Bounds on the spin states of a square-planar d³ complex

The cluster has seven orbitals and seven electrons, with model parameters in eV:
- ion A: orbitals xz, yz, xy, z² and x²−y² at ε = −9.8, with x²−y² raised by 1.5; U = 6, J = 0.8
- ligand L: orbitals z² and x²−y² at ε = 0; no interaction
Each atom has Σ εᵢnᵢ + U Σ nᵢ↑nᵢ↓, plus Kanamori's (U − 5J/2)nᵢnⱼ − 2J Sᵢ·Sⱼ + J(c†ᵢ↑c†ᵢ↓cⱼ↓cⱼ↑ + h.c.) for each pair of its orbitals. The hopping −t Σσ (c†ᵢσ cⱼσ + h.c.) has t = 0.8 for A(z²)–L(z²); t = 1.36 for A(x²−y²)–L(x²−y²). Ligand orbitals are named after the d orbitals whose symmetry they share.

E(S) is this finite model's lowest energy with total spin S, measured from −18.6 eV, the rounded minimum without hopping. Which spin is lowest, and how much of the Hilbert space does a proof need?

Bounds are rounded outwards (lower ones down, upper ones up, after a tiny safety margin that can shift even round values). Differences and percentages come from the printed numbers.

Write n(s) for an atom with n electrons and spin s. The atomic multiplets used below are
- A: 3(3/2) at −18.6; 3(1/2) at −16.2 and −14.652; 4(2) at −17.6 and −16.1; 4(1) at −14.4, −13.278 and −12.9; 4(0) at −12.8 and −11.3; 5(5/2) at −11.5; 5(3/2) at −7.5
- L: 0 for any filling

Sort the states of spin S into classes by the multiplet on each atom. If a state's parts have lengths xₖ, then ⟨H⟩ ≥ Σ fₖxₖ² − 2Σ τₖₗxₖxₗ, where fₖ is class k's atomic energy and τₖₗ, for l < k, is the norm of the hopping between two classes. So this comparison matrix's lowest eigenvalue bounds E(S) from below. H also conserves the parity of the electron count in each of {A(z²), L(z²)}, {A(x²−y²), L(x²−y²)}, A(xz), A(yz) and A(xy), so each parity sector can have its own matrix, and E(S) is at least the least of their bounds. Numerically a lowest state lies in (even, even, odd, even, even) for S = 1/2 and (even, even, odd, odd, odd) for S = 3/2 and 5/2. There the matrix has 36 classes for S = 1/2, 16 classes for S = 3/2 and seven classes for S = 5/2, of which the table lists the main ones.

class | A L | f | τ to earlier rows, S = 1/2 | τ to earlier rows, S = 3/2 | τ to earlier rows, S = 5/2 | x² at the bound, S = 3/2 | true weight
1 | 3(3/2) 4(0) | 0 | no such state | – | no such state | 0.624 | 0.651
2 | 4(2) 3(1/2) | 1 | no such state | 0.894 to 1 | – | 0.173 | 0.162
3 | 3(1/2) 4(0) | 2.4 | – | no such state | no such state | – | –
4 | 4(2) 3(1/2) | 2.5 | no such state | 1.52 to 1 | – | 0.134 | 0.131
5 | 3(1/2) 4(0) | 3.948 | – | no such state | no such state | – | –
6 | 4(1) 3(1/2) | 4.2 | 0.980 to 3 | 0.693 to 1 | no such state | 0.017 | 0.014
7 | 4(1) 3(1/2) | 5.322 | 0.521 to 3, 0.827 to 5 | no such state | no such state | – | –
8 | 4(1) 3(1/2) | 5.7 | 1.67 to 3 | 1.18 to 1 | no such state | 0.023 | 0.022
9 | 4(0) 3(1/2) | 5.8 | 0.566 to 3 | no such state | no such state | – | –
10 | 5(5/2) 2(0) | 7.1 | no such state | no such state | 0.962 to 2, 0.566 to 4 | – | –
11 | 5(5/2) 2(1) | 7.1 | no such state | 1.49 to 2, 0.876 to 4 | 1.14 to 2, 0.669 to 4 | 0.013 | 0.012
12 | 4(0) 3(1/2) | 7.3 | 0.962 to 3 | no such state | no such state | – | –
13 | 5(3/2) 2(0) | 11.1 | no such state | 0.962 to 2, 0.566 to 4, 0.962 to 6, 0.566 to 8 | no such state | 0.005 | 0.002
14 | 5(3/2) 2(1) | 11.1 | 1.57 to 6, 0.924 to 8 | 0.745 to 2, 0.438 to 4, 1.24 to 6, 0.730 to 8 | 1.22 to 2, 0.716 to 4 | 0.004 | 0.002
the rest | … | … | … | … | … | 0.007 | 0.004

With their entries unrounded, the whole matrices' lowest eigenvalues are at least 0.904, −1.518 and 0.467. Next, keep all states below a cut in f. Alone they give an upper bound. Keeping their coupling to the rest, whose own block is replaced by floors from its comparison matrix, gives a lower bound. For S = 3/2 the cuts keep 4, 20, 90, 111 and 261 of 392 states. The last row is a verified diagonalization, and the others took 4.1 s in all.

method | E(1/2) | E(3/2) | E(5/2)
classes by charge alone | ≥ 0.623 | ≥ −2.135 | ≥ 0.429
classes by multiplet | ≥ 0.480 | ≥ −1.783 | ≥ 0.224
classes by multiplet and parity | ≥ 0.904 | ≥ −1.518 | ≥ 0.467
cut at 1 eV | ≥ 0.904 | [−1.518, 0.001] | ≥ 0.467
cut at 3 eV | [0.904, 2.401] | [−1.518, −1.043] | [0.467, 1.001]
cut at 6 eV | [0.904, 1.353] | [−1.505, −1.257] | [0.467, 1.001]
cut at 10 eV | [1.027, 1.233] | [−1.462, −1.341] | [0.511, 0.655]
cut at 16 eV | [1.079, 1.118] | [−1.448, −1.439] | [0.512, 0.523]
all states | [1.0813, 1.0814] | [−1.4452, −1.4451] | [0.5125, 0.5126]

For S = 3/2 the multiplet bound in the sector shown misses the last row's upper end by 0.0729 eV, or 5.0% of |E(3/2)|, which measures the gain from hopping. Making the true state's couplings between classes all negative changes nothing, so the slack comes from its parts not attaining the norms and floors. Finer classes needn't help: for S = 1/2 and 5/2, splitting the charge classes by multiplet lowers the bound. The ground state is a quartet, as the same diagonalization puts the spins not shown at or above 7.09 eV, and the sextet is 1957.6 to 1957.8 meV higher. Given its upper bound, the rows down to classes by charge alone already exclude the other spins shown.

With every hopping scaled, the bound by multiplet and parity and a numerical eigenvector give these brackets.

factor | E(1/2) | E(3/2) | E(5/2) | width/|E(3/2)|
0.25 | [2.2905, 2.2987] | [−0.12507, −0.12426] | [0.96795, 0.96821] | 0.65%
0.5 | [1.980, 2.017] | [−0.4582, −0.4490] | [0.8702, 0.8740] | 2.0%
1.5 | [−0.598, −0.153] | [−2.914, −2.705] | [−0.201, −0.044] | 7.7%
2 | [−2.396, −1.569] | [−4.537, −4.129] | [−1.078, −0.753] | 9.9%